Completing the square for H₄³⁺ as a piece of the body-centred cubic lattice

Nuclei 1–4, each of charge 1, are fixed at (0,0,0), (0,0,2), (1,1,1) and (1,1,3), in units of 2/√3. An electron in ℝ³, at distances r₁, …, r₄ from them, has H = −½Δ − 1/r₁ − 1/r₂ − 1/r₃ − 1/r₄ in atomic units. We bound its ground energy E from below by an inequality that holds point by point.

Bounds are rounded outwards (lower ones down, upper ones up). Gaps, and the percentages of them closed, come from the printed numbers.

For any real vector field F, ‖∇ψ + Fψ‖² ≥ 0 shows that E is at least the infimum of W = V + ½div F − ½|F|², V being H's potential. With unit vectors uᵢ pointing away from the nuclei, div uᵢ = 2/rᵢ. So F = u₁ + u₂ + u₃ + u₄ cancels V exactly, but reaches |F| = 4 far away and proves only E ≥ −8.

The point group C₂h makes the sites within {1,4} and {2,3} equivalent. The distances are
site | to 1 | to 2 | to 3 | to 4
1 | 0 | 2.31 | 2 | 3.83
2 | 2.31 | 0 | 2 | 2

Keep those cusps but let F = Σ fᵢuᵢ weaken with tᵢ = rᵢ/(rᵢ + 2). Then V + ½div F = Σ [(fᵢ − Zᵢ)/rᵢ + ½uᵢ·∇fᵢ], Zᵢ being the charges. Tuning the coefficients, and then searching among round ones nearby, gives
f₁ = 1 − 2.1t₁ − 3.4t₁² + 1.6t₁t₂ + 1.6t₁t₃ − 0.6t₁t₄,
f₂ = 1 − 1.7t₂ − 1.2t₂² + 2.3t₂t₁ + 0.1t₂t₃ + 2.4t₂t₄,
and the others by symmetry. Far away every t is 1, so Σ fᵢ = 2×(−1.9) + 2×2.9 = 2 and W = −2. At some nearer points, in floating point, with W from the two rounded columns before it:
point | all tᵢ | all fᵢ | V + ½div F | ½F² | W
centroid | 0.49 0.33 0.33 0.49 | −0.46 1.08 1.08 −0.46 | −1.985 | 0.000 | −1.985
midway 1–3 | 0.33 0.49 0.33 0.60 | 0.24 0.98 1.04 −0.81 | −1.934 | 0.159 | −2.093
midway 1–2 | 0.37 0.37 0.45 0.59 | 0.12 1.06 1.01 −0.76 | −1.906 | 0.211 | −2.117
2 beyond 1, seen from the centroid | 0.50 0.68 0.66 0.74 | −0.05 1.33 1.32 −1.08 | −0.747 | 1.038 | −1.785
2 beyond 2, seen from the centroid | 0.66 0.50 0.67 0.62 | −0.87 1.38 1.37 −0.70 | −0.742 | 1.022 | −1.764
At a nucleus W stays finite, but can depend on the direction of approach: −2.12 ± 0.10 at 1 and −2.07 ± 0.17 at 2. The lowest value that a search finds is −2.242, at the distances 0.44, 2.3, 2.1, 3.8 from the nuclei. Points prove nothing between them, so interval arithmetic covers space, up to symmetry, with about 70000 boxes, and proves W ≥ −2.25 in all of them and beyond. Hence E ≥ −2.25.

W is concave in the coefficients, so tuning them is a convex problem. The proved floors below come from unrounded coefficients, tuned with a penalty on their size and a margin far away to spare boxes; the last column is the optimum without those, on sample points and uncertified. If ten million boxes give no proof, the penalty is raised, and the table counts only the last try. Gaps are measured from the top of −2.1247 ≤ E ≤ −2.1228, which 15 Sturmian shells give in 1.4 s.
terms in fᵢ | coefficients | E ≥ | gap/(−E) | boxes | time | optimum
tᵢ | 2 | −3.47 | 63% | 2000 | 0.4 s | −3.46
up to tᵢ² | 4 | −3.1 | 46% | 60000 | 0.3 s | −3.07
up to tᵢ⁴ | 8 | −2.45 | 15% | 100000 | 0.3 s | −2.43
up to tᵢ², tᵢtⱼ | 10 | −2.185 | 2.9% | 800000 | 2.2 s | −2.182
up to tᵢ³, tᵢtⱼ | 12 | −2.158 | 1.7% | 2000000 | 5.3 s | −2.157
up to tᵢ⁴, tᵢtⱼ, tᵢ²tⱼ, tᵢtⱼ² | 26 | −2.143 | 0.95% | 4000000 | 8.2 s | −2.140

From the optimum −3.07, two more powers of tᵢ close 68% of the gap, and the products tᵢtⱼ instead close 94%. Leaving out one product and its symmetric partners lowers the optimum −2.182 to −2.301 for t₁t₃ (2 apart), −2.287 for t₁t₂ (2.31 apart), −2.238 for t₁t₄ (3.83 apart) and −2.199 for t₂t₃ (2 apart).